A lower bound from overlapping impurity models for a C₁₃H₁₁ cation with two hexagons in the Hubbard model

The neutral parent is C₁₃H₁₁, with the SMILES [CH2]c1cc(C=C)cc2ccccc12. Its 13 carbons, numbered in that order, have one π orbital each, and the 14 bonds are 1–2–3–4–5–6, 7–8–…–13, 2–13, 4–7 and 8–13. The Hamiltonian is H = −t Σ hᵢⱼ + U Σ nᵢ↑nᵢ↓, where hᵢⱼ = Σσ (c†ᵢσ cⱼσ + h.c.) hops along a bond. Here t = 1 and U = 1.5, so energies are in units of t.

We bound E₀, the lowest energy of this finite lattice model with 12 π electrons, by writing H as small impurity models plus free electrons.

Bounds are rounded outwards (lower ones down, upper ones up, after a tiny safety margin that can shift even round values). Gaps and their percentages come from the printed numbers.

The Hückel levels are ±2.388, ±1.823, ±1.539, ±1.202, ±0.863, ±0.643 and 0, so 12 free electrons close a shell below a gap of 0.643. The best determinant found gives −12.707 and a matrix-product state of bond dimension 320 gives E₀ ≤ −13.209. The difference, 0.502, serves as the correlation energy.

Let P be the spin-summed density matrix of free electrons at a temperature τ. For τ = 0.3, the best of seven tried for single atoms, the chemical potential is −0.25 and the occupations, each rounded from its full value, are over 1.99, 1.99, 1.97, 1.92, 1.77, 1.58, 0.61, 0.10, 0.05, 0.02, 0.01 and under 0.01 (×2). In P, atom i is tied to just one other orbital, its bath fᵢ ∝ Σ Pᵢⱼcⱼ over j ≠ i. Since 1.5n↑n↓ = 0.75(n − 1)² + 0.75(n − 1), we take from H, for each atom, the two-orbital piece 0.75(nᵢ − 1)² − vΣσ(c†ᵢσfᵢσ + h.c.) + a(nᵢ − 1) + b(Σσ f†ᵢσfᵢσ − 1), with fᵢ normalized. What remains has no interaction, and the lowest energies of all the parts add up to a lower bound, although the fᵢ overlap. A piece's lowest energy is taken over all electron numbers. Below, fᵢ is row i of 100P, rounded and without its smallest entries; v, a and b are tuned; and the slack is the piece's mean in the trial state less its bound.

atom | fᵢ ∝ | v | a | b | energy ≥ | slack
1 | 64c₂ − 14c₁₂ + 12c₃ − 10c₄ − 9c₇ − 7c₈ + 7c₁₃ + 6c₁₀ + 4c₆ − 4c₁₁ | 0.26 | 0.53 | 0.16 | −0.2957 | 0.049
2 | 64c₁ + 54c₃ + 44c₁₃ − 17c₇ − 8c₁₁ − 6c₅ + 3c₁₂ | 0.6 | 0.49 | 0.4 | −0.8840 | 0.029
3 | 57c₄ + 54c₂ − 17c₆ − 17c₈ + 12c₁ − 8c₁₂ + 7c₁₀ + 6c₇ + 4c₅ − 3c₉ | 0.36 | 0.45 | 0.21 | −0.4501 | 0.058
4 | 57c₃ + 56c₇ + 46c₅ − 15c₁₃ − 10c₁ − 9c₉ + 7c₁₁ + 6c₆ | 0.44 | 0.47 | 0.36 | −0.5844 | 0.045
5 | 79c₆ + 46c₄ − 6c₂ − 6c₈ + 4c₃ + 4c₇ + 3c₁₂ | 0.46 | 0.48 | 0.38 | −0.6208 | 0.035
6 | 79c₅ − 17c₃ − 16c₇ + 6c₄ + 6c₁₃ + 4c₁ + 4c₉ − 3c₁₁ | 0.29 | 0.43 | 0.19 | −0.3283 | 0.036
7 | 56c₄ + 55c₈ − 17c₂ − 16c₆ − 10c₁₀ − 9c₁ + 7c₉ + 6c₃ − 5c₁₁ + 4c₅ + 4c₁₃ − 3c₁₂ | 0.32 | 0.52 | 0.22 | −0.3872 | 0.049
8 | 55c₇ + 54c₉ + 50c₁₃ − 21c₁₁ − 17c₃ − 7c₁ − 6c₅ | 0.61 | 0.58 | 0.48 | −0.9035 | 0.027
9 | 66c₁₀ + 54c₈ − 25c₁₂ − 9c₄ + 7c₇ + 5c₁₁ + 4c₆ − 3c₃ | 0.33 | 0.36 | 0.25 | −0.3897 | 0.054
10 | 66c₉ + 61c₁₁ − 22c₁₃ − 10c₇ + 7c₃ + 6c₁ + 3c₁₂ | 0.57 | 0.35 | 0.24 | −0.8278 | 0.024
11 | 64c₁₂ + 61c₁₀ − 21c₈ − 8c₂ + 7c₄ − 5c₇ + 5c₉ − 4c₁ − 3c₆ + 3c₁₃ | 0.37 | 0.41 | 0.28 | −0.4585 | 0.043
12 | 64c₁₁ + 58c₁₃ − 25c₉ − 14c₁ − 8c₃ + 3c₂ + 3c₅ − 3c₇ + 3c₁₀ | 0.44 | 0.48 | 0.35 | −0.5855 | 0.033
13 | 58c₁₂ + 50c₈ + 44c₂ − 22c₁₀ − 15c₄ + 7c₁ + 6c₆ + 4c₇ + 3c₁₁ | 0.43 | 0.37 | 0.24 | −0.5671 | 0.048

The 13 pieces add up to at least −7.2826. H's one-body matrix less theirs has eigenvalues e = −2.228, −1.691, −1.371, −1.109, −0.693, −0.691, −0.689, −0.687, −0.686, −0.503, −0.162, 0.182 and 0.650, and the remainder is Σ e(n − 1) over those orbitals, plus (U/2)(12 − 13) = −0.75. With 12 electrons Σ e(n − 1) is at least −5.888, so E₀ ≥ −0.75 − 5.888 − 7.2826 = −13.9206. The 13 pieces' slacks add up to 0.530, which is 74% of the 0.7116 between this and the upper bound. The pieces take so much hopping that the gap at the Fermi level shrinks from 0.643 to almost nothing in the remainder.

With P unrounded, τ sets how far the baths reach. A piece can also be a bond with its baths (orthogonalized to it and each other), any one-body terms and tuned shares of U. Each bound is found and verified in about 0.5 s for atoms and 2.8 s for bonds, and gaps are shares of the correlation energy.

τ | neighbours' share of Σ Pᵢⱼ², i ≠ j | E₀ ≥ from 13 atoms | gap | E₀ ≥ from 14 bonds | gap
0.1 | 85% | −13.967 | 151% | −13.477 | 53%
0.2 | 89% | −13.944 | 146% | −13.484 | 55%
0.3 | 91% | −13.916 | 141% | −13.494 | 57%
0.5 | 95% | −13.957 | 149% | −13.509 | 60%
0.7 | 97% | −14.063 | 170% | −13.530 | 64%
1 | 99% | −14.217 | 201% | −13.575 | 73%
2 | 99.9% | −14.415 | 240% | −13.656 | 89%

Without baths, the bounds and gaps are −16.919 (739%) for atoms, −15.681 (492%) for bonds, −14.556 (268%) for triples and −13.908 (139%) for connected sets of four. At best, −13.477 ≤ E₀ ≤ −13.209. At other U, the best of those temperatures give:

U | best determinant | E₀ ≤ | τ | E₀ ≥ from atoms | gap | τ | E₀ ≥ from bonds | gap
0.5 | −15.509 | −15.565 | 0.1 | −15.662 | 173% | 0.1 | −15.598 | 59%
1 | −14.106 | −14.329 | 0.1 | −14.688 | 161% | 0.1 | −14.451 | 55%
2 | −11.311 | −12.201 | 0.5 | −13.248 | 118% | 0.5 | −12.635 | 49%
4 | −7.294 | −9.173 | 1 | −11.284 | 112% | 1 | −10.063 | 47%
8 | −4.477 | −6.255 | 2 | −9.312 | 172% | 2 | −7.736 | 83%